Density-matrix bounds for HCN⁺ as the C–H bond stretches, (7e, 8o)

The model geometry is linear, with these bond lengths in Å: C–N 1.21; C–H 1.11. From there C–H is set to r = 0.9, 1.11, 1.3, 1.6, 1.9, 2.2 and 2.8 Å, the pieces moving rigidly. At each point H is the Coulomb Hamiltonian of 7 electrons in the 8 natural orbitals of a ²B₂ CASSCF/cc-pVDZ solution, with 3 inner orbitals (3 a₁) kept full. This finite model is defined by its integrals in double precision, and its lower bounds say nothing about the continuum.

Orbitals at 1.11 Å (C2v labels; main atomic weights):
1 (a₁): σ(C–N); N 2p 59%, C 2s 25%
2 (a₁): σ(C–H); C 2p 38%, H 1s 33%
3 (b₁): π(C–N); N 2p 55%, C 2p 44%
4 (b₂): π(C–N); N 2p 58%, C 2p 41%
5 (b₁): π*(C–N); C 2p 54%, N 2p 44%
6 (b₂): π*(C–N); C 2p 57%, N 2p 40%
7 (a₁): σ*(C–N, C–H); C 2s 44%, H 1s 24%
8 (a₁): σ*(C–N, C–H); H 1s 37%, C 2p 37%

E(r) is H's lowest doublet eigenvalue, in millihartree (mEh) from −92.439 hartree. The correlation energy will mean its depth below Φ, the high-spin determinant of these orbitals with most weight in that state. How do the lower bounds hold up along this path, and what do they prove about its shape?

Energy bounds are rounded outwards (lower ones down, upper ones up). The gaps and percentages that follow come from the printed numbers.

⟨H⟩ is linear in the one- and two-electron density matrices (the moments), so its minimum under conditions that every state obeys is a lower bound, here certified in interval arithmetic. The minimizing moments are called the optimum. With annihilators a, occupations n = a†a and their total N, ⟨B†B⟩ ≥ 0 for any linear combination B of monomials aa (D), a†a† (Q) or a†a (G). For aaa (T1) or a†aa (T2), the three-electron terms cancel in ⟨B†B + BB†⟩ ≥ 0. With S_z = S = 1/2, the sum rules are ⟨X(N↑ − 4)⟩ = ⟨X(N↓ − 3)⟩ = ⟨XS₊⟩ = 0 for X = 1 or a†a.

Full CI gives the trial state Ψ (²B₂), which is numerically exact, so the gaps below are the lower bounds' own slack.
r | natural occupations | weight of Φ | correlation energy | E ≤
0.9 Å | 1.99 1.98 1.92 0.98 0.08 0.03 0.02 0.01 | 0.93 | 120 | −83.509
1.11 Å | 1.98 1.98 1.93 0.98 0.07 0.03 0.03 0.01 | 0.93 | 125 | −125.153
1.3 Å | 1.98 1.96 1.93 0.98 0.07 0.04 0.03 0.02 | 0.92 | 130 | −109.654
1.6 Å | 1.98 1.93 1.92 0.98 0.08 0.06 0.03 0.02 | 0.91 | 139 | −61.174
1.9 Å | 1.98 1.92 1.89 0.98 0.10 0.08 0.03 0.02 | 0.89 | 148 | −14.556
2.2 Å | 1.97 1.92 1.84 0.98 0.16 0.08 0.03 0.02 | 0.86 | 159 | 22.17
2.8 Å | 1.97 1.92 1.60 0.98 0.40 0.08 0.03 0.02 | 0.71 | 207 | 65.92

Lower bounds, with each gap as a share of the correlation energy:
r | DQ | DQG | DQG+T1 | DQG+T1+T2
0.9 Å | −777 (578%) | −106.8 (19%) | −94.17 (8.9%) | −84.409 (0.75%)
1.11 Å | −864 (591%) | −150.8 (21%) | −136.75 (9.3%) | −126.159 (0.80%)
1.3 Å | −902 (609%) | −137.2 (21%) | −122.32 (9.7%) | −110.809 (0.89%)
1.6 Å | −930 (625%) | −91.5 (22%) | −75.88 (11%) | −62.657 (1.1%)
1.9 Å | −940 (625%) | −47.3 (22%) | −31.45 (11%) | −16.466 (1.3%)
2.2 Å | −946 (609%) | −12.7 (22%) | 2.86 (12%) | 19.72 (1.5%)
2.8 Å | −976 (503%) | 25.9 (19%) | 40.8 (12%) | 62.03 (1.9%)
mean seconds | 0.3 | 0.4 | 0.9 | 6.5

Next is the DQG optimum, uncertified. An eigenvalue is the least value of a condition's mean square over B with coefficients of norm 1 (– if above −10⁻⁵). At every point another doublet is so close that the optimum may resemble a mixture of states.
r | DQG gap | largest difference from Ψ's occupations | T1 eigenvalue | T2 eigenvalue | gap closed by T1
0.9 Å | 23.291 | 0.43 | −0.014 | −0.020 | 54%
1.11 Å | 25.647 | 0.44 | −0.015 | −0.021 | 55%
1.3 Å | 27.546 | 0.44 | −0.016 | −0.023 | 54%
1.6 Å | 30.326 | 0.44 | −0.019 | −0.031 | 52%
1.9 Å | 32.744 | 0.45 | −0.022 | −0.036 | 48%
2.2 Å | 34.87 | 0.45 | −0.024 | −0.040 | 45%
2.8 Å | 40.02 | 0.47 | −0.052 | −0.058 | 37%

At 1.11 Å, Ψ has the leading weights |22210000⟩ 0.930, |22012000⟩ 0.022, |22101100⟩ 0.016 (digits are occupations of that point's natural orbitals, in order). The DQG optimum violates T1, for example on orbitals 2 [σ(C–H)], 3, 4 [π(C–N)] and 5, 6 [π*(C–N)]. Take B₁ = a₄↑a₃↑a₂↓ and B₂ = a₆↑a₅↑a₂↓ (braces are anticommutators).
rounded mean of | Ψ | DQG
{B₁†, B₁} = n₂↓n₃↑n₄↑ + (1−n₂↓)(1−n₃↑)(1−n₄↑) = 1 − n₂↓ − n₃↑ − n₄↑ + n₂↓n₃↑ + n₂↓n₄↑ + n₃↑n₄↑ | 0.939 | 0.941
{B₂†, B₂} = n₂↓n₅↑n₆↑ + (1−n₂↓)(1−n₅↑)(1−n₆↑) | 0.015 | −0.001
{B₁†, B₂} = [n₂↓ + (1−n₂↓)]a†₃↑a†₄↑a₆↑a₅↑ = a†₃↑a†₄↑a₆↑a₅↑ | −0.071 | −0.075
The last column's −0.001 for B₂ is already impossible, and the cross term makes it worse. For B = B₁ + 8B₂, ⟨B†B + BB†⟩ = 0.941 − 64×0.001 − 16×0.075 = −0.323, against 0.763 in Ψ. Alone, this 2×2 block gives E ≥ −150.6, closing 0.8% of the gap.

That optimum also violates T2, for example on orbitals 2 [σ(C–H)], 3, 4 [π(C–N)] and 5, 6 [π*(C–N)]. Take B₁ = a†₅↑a₄↑a₂↓ and B₂ = a†₃↑a₆↑a₂↓.
rounded mean of | Ψ | DQG
{B₁†, B₁} = n₂↓n₄↑(1−n₅↑) + (1−n₂↓)(1−n₄↑)n₅↑ = n₅↑ + n₂↓n₄↑ − n₂↓n₅↑ − n₄↑n₅↑ | 0.939 | 0.940
{B₂†, B₂} = n₂↓(1−n₃↑)n₆↑ + (1−n₂↓)n₃↑(1−n₆↑) | 0.015 | −0.002
{B₁†, B₂} = −[n₂↓ + (1−n₂↓)]a†₃↑a†₄↑a₆↑a₅↑ = −a†₃↑a†₄↑a₆↑a₅↑ | 0.071 | 0.075
The last column's −0.002 for B₂ is already impossible, and the cross term makes it worse. For B = B₁ − 8B₂, ⟨B†B + BB†⟩ = 0.940 − 64×0.002 − 16×0.075 = −0.388, against 0.763 in Ψ. Alone, this 2×2 block gains next to nothing.

At 2.8 Å, where the DQG gap is largest in mEh, Ψ has the leading weights |22210000⟩ 0.711, |22012000⟩ 0.142, |22111000⟩ 0.072. The DQG optimum violates T1, for example on orbitals 4 [π(C–N)] and 7 [π*(C–N)]. For B = a₇↑a₄↓a₄↑, {B†, B} = n₄↑n₄↓n₇↑ + (1−n₄↑)(1−n₄↓)(1−n₇↑) = 1 − n₄↑ − n₄↓ − n₇↑ + n₄↑n₄↓ + n₄↑n₇↑ + n₄↓n₇↑ has the mean 0.006 in Ψ, but −0.022 in that optimum. Alone, this inequality gives E ≥ 26.1, closing 0.5% of the gap.

That optimum also violates T2, for example on orbitals 2, 4 [π(C–N)] and 6, 7 [π*(C–N)]. Take B₁ = a†₄↑a₂↓a₂↑ and B₂ = a†₇↑a₆↑a₂↓.
rounded mean of | Ψ | DQG
{B₁†, B₁} = n₂↑n₂↓(1−n₄↑) + (1−n₂↑)(1−n₂↓)n₄↑ = n₄↑ + n₂↑n₂↓ − n₂↑n₄↑ − n₂↓n₄↑ | 0.078 | 0.035
{B₂†, B₂} = n₂↓n₆↑(1−n₇↑) + (1−n₂↓)(1−n₆↑)n₇↑ | 0.018 | 0.013
{B₁†, B₂} = −[n₂↓ + (1−n₂↓)]a†₂↑a†₇↑a₆↑a₄↑ = −a†₂↑a†₇↑a₆↑a₄↑ | 0.020 | 0.036
In the last column the cross term's size exceeds the Cauchy–Schwarz limit √(0.035×0.013) = 0.021. For B = B₁ − B₂, ⟨B†B + BB†⟩ = 0.035 + 0.013 − 2×0.036 = −0.024, against 0.056 in Ψ. Alone, this 2×2 block gains next to nothing.

One point's lower bound and another's upper bound enclose E(2.8 Å) − E(1.11 Å), which the trial energies put at 191.073.
conditions | at least | at most | width over that
DQG | 25.9 − (−125.153) = 151.053 | 65.92 − (−150.8) = 216.72 | 34%
DQG+T1 | 40.8 − (−125.153) = 165.953 | 65.92 − (−136.75) = 202.67 | 19%
DQG+T1+T2 | 62.03 − (−125.153) = 187.183 | 65.92 − (−126.159) = 192.079 | 2.6%
DQG+T1 proves that 1.11 Å is the lowest of these points in this orbital space, whereas DQG cannot rule out 1.3 Å.